Contact forces on a line: energy bounds for AAB, ABB and AABB with masses 1 : 2

Particles on a continuous line, at zero total momentum, have H = Σpᵢ²/2mᵢ − Σgᵢⱼ δ(xᵢ − xⱼ), with ħ = 1, masses m_A = 1 and m_B = 2, and couplings g_AA = 3, g_AB = 1 and g_BB = 0. Like particles are bosons. Bound the bottom E of the spectrum of AAB, ABB and AABB, and test its stability.

Bounds given as decimals are rounded outwards (lower ones down, upper ones up), and decimal values of ε down. Percentages come from the printed numbers.

Pairs. If the kinetic energy is shared out as Σaᵢⱼpᵢⱼ², with pᵢⱼ conjugate to xᵢ − xⱼ, each attractive pair contributes at least −g²/4a. With μ the reduced mass, the naive a = 1/[2μ(N − 1)], for N particles, drops the pairs' overall motion, and Hall and Post's a = (mᵢ + mⱼ)/(2μΣm) does not. Their optimized version also mixes spectators' momenta into each pᵢⱼ (particles are numbered alphabetically). Percentages are gaps to the best upper bound, relative to its size.
For AAB, the attractive pairs AA and AB get a = (1/2, 3/8) and E ≥ −9/2 + 2 × (−2/3) = −35/6 (65%), or a = (1/2, 9/16) and E ≥ −9/2 + 2 × (−4/9) = −97/18 (53%). With p₁₂ = (p₁ − p₂)/2 and p₁₃ = (p₁ − p₃)/2 + (1/6)p₂, the shares can be a = (0.9200, 0.3600), rounded down, and E ≥ −3.835 (8.6%).
For ABB, the attractive pairs AB get a = 3/8 and E ≥ 2 × (−2/3) = −4/3 (85%), or a = 9/20 and E ≥ 2 × (−5/9) = −10/9 (54%). With p₁₂ = (p₁ − p₂)/2 + (2/17)p₃, the shares can be a = 0.65414, rounded down, and E ≥ −0.7644 (5.9%).
For AABB, the attractive pairs AA and AB get a = (1/3, 1/4) and E ≥ −27/4 + 4 × (−1) = −43/4 (117%), or a = (1/3, 3/8) and E ≥ −27/4 + 4 × (−2/3) = −113/12 (90%). With p₁₂ = (p₁ − p₂)/2 and p₁₃ = (p₁ − p₃)/2 + (9/56)p₂ + (3/28)p₄, the shares can be a = (0.8444, 0.3378), rounded down, and E ≥ −5.625 (14%).

Orderings. Cut space into the orderings of the particles, and split each contact's g into shares y and y′ for the two orderings that meet there. In one ordering, give the particles numbers u that step up by y from left to right. Completing the squares |∂ᵢΨ + 2mᵢuᵢΨ|², with Σmu shifted to 0, absorbs those shares and leaves the energy ε = −2[Σmu² − (Σmu)²/Σm], so E ≥ min ε. One choice is y = g/2. Another is Barta's, 2mᵢuᵢ = −∂ᵢ ln ψ for ψ = exp(−Σκᵢⱼ|xᵢ − xⱼ|) with κ = μg, and then ε is ψ's local energy. Mirror images are counted together.
For AAB, κ = 3/2 (AA) and 2/3 (AB).
ordering | ε for y = g/2 | 2mu from ψ | its ε
AAB | −43/8 | −13/6, 5/6, 4/3 | −113/36
ABA | −1 | −13/6, 0, 13/6 | −169/36
Halving is limited by AAB, where u = (0, 3/2, 2) and E ≥ −2[41/4 − (11/2)²/4] = −43/8 (52%). Barta's choice is limited by ABA, and gives E ≥ −169/36 (33%).
For ABB, κ = 2/3 (AB) and 0 (BB).
ordering | ε for y = g/2 | 2mu from ψ | its ε
ABB | −2/5 | −4/3, 2/3, 2/3 | −10/9
BAB | −2 | −2/3, 0, 2/3 | −2/9
Halving is limited by BAB, where u = (0, 1/2, 1) and E ≥ −2[9/4 − (5/2)²/5] = −2 (177%). Barta's choice is limited by ABB, and gives E ≥ −10/9 (54%).
For AABB, κ = 3/2 (AA), 2/3 (AB) and 0 (BB).
ordering | ε for y = g/2 | 2mu from ψ | its ε
AABB | −77/12 | −17/6, 1/6, 4/3, 4/3 | −59/12
ABAB | −11/3 | −17/6, 0, 3/2, 4/3 | −67/12
ABBA | −1 | −17/6, 0, 0, 17/6 | −289/36
BAAB | −59/4 | −4/3, −3/2, 3/2, 4/3 | −113/36
Halving is limited by BAAB, where u = (0, 1/2, 2, 5/2) and E ≥ −2[67/4 − (15/2)²/6] = −59/4 (198%). Barta's choice is limited by ABBA, and gives E ≥ −289/36 (62%).

Best shares. Maximizing min ε, with y + y′ ≥ g at each contact, is a convex problem, whose solution is rounded here. The last column compares its multipliers with the orderings' probabilities in the best one-term trial state, each rounded so that they add up to 1. For AAB:
ordering | y | ε | probability
AAB | 1.5, 0.06 | −3.563 | 0.700 / 0.746
ABA | 0.94, 0.94 | −3.535 | 0.300 / 0.254
So E ≥ −3.563, and with six decimals in y, E ≥ −3.554 (0.65%, 0.05 s).
For ABB:
ordering | y | ε | probability
ABB | 0.69, 0 | −0.7618 | 0.691 / 0.592
BAB | 0.31, 0.31 | −0.7688 | 0.309 / 0.408
So E ≥ −0.7688, and with six decimals in y, E ≥ −0.7640 (5.8%, <0.01 s).
For AABB:
ordering | y | ε | probability
AABB | 1.5, 0.27, 0 | −5.025 | 0.366 / 0.347
ABAB | 1.16, 0.73, −0.12 | −5.038 | 0.321 / 0.313
ABBA | 1.12, 0, 1.12 | −5.018 | 0.137 / 0.105
BAAB | −0.16, 1.5, −0.16 | −5.035 | 0.176 / 0.235
So E ≥ −5.038, and with six decimals in y, E ≥ −5.030 (1.7%, 0.02 s).

Upper bounds. The state exp(−Σ c × gap between neighbours) is continuous if each rate c depends only on the two groups that the gap separates, and an ordering then has weight Π1/c, as does its mirror image.
For AAB, ψ has c = 13/6 (A|AB) and 4/3 (B|AA), and the weighted mean of its ε gives E ≤ −3.504. Rates (2.2, 1.5) give −3.521, and a sum of six such terms gives −3.531 (0.4 s).
For ABB, ψ has c = 4/3 (A|BB) and 2/3 (B|AB), and the weighted mean of its ε gives E ≤ −2/3. Rates (1.2, 0.87) give −0.7117, and a sum of six such terms gives −0.7220 (0.7 s).
For AABB, ψ has c = 17/6 (A|ABB), 4/3 (B|AAB), 8/3 (AA|BB) and 17/6 (AB|AB), and the weighted mean of its ε gives E ≤ −4.770. Rates (2.7, 1.8, 2.8, 3.1) give −4.904, and a sum of six such terms gives −4.946 (1.8 s).

Result. The same method bounds the fragments, whose energies are the break-up thresholds. For AAB, −3.554 ≤ E ≤ −3.531. The thresholds obey E(AA) ≥ −9/4 and E(AB) ≥ −1/3, so AAB is stable by at least 1.2. For ABB, −0.7640 ≤ E ≤ −0.7220. The thresholds obey E(AB) ≥ −1/3 and E(BB) ≥ 0, so ABB is stable by at least 0.38. For AABB, −5.030 ≤ E ≤ −4.946. The thresholds obey E(AAB) ≥ −3.554, E(BB) + E(AA) ≥ −2.250, E(ABB) ≥ −0.764 and E(AB) + E(AB) ≥ −0.667, so AABB is stable by at least 1.3.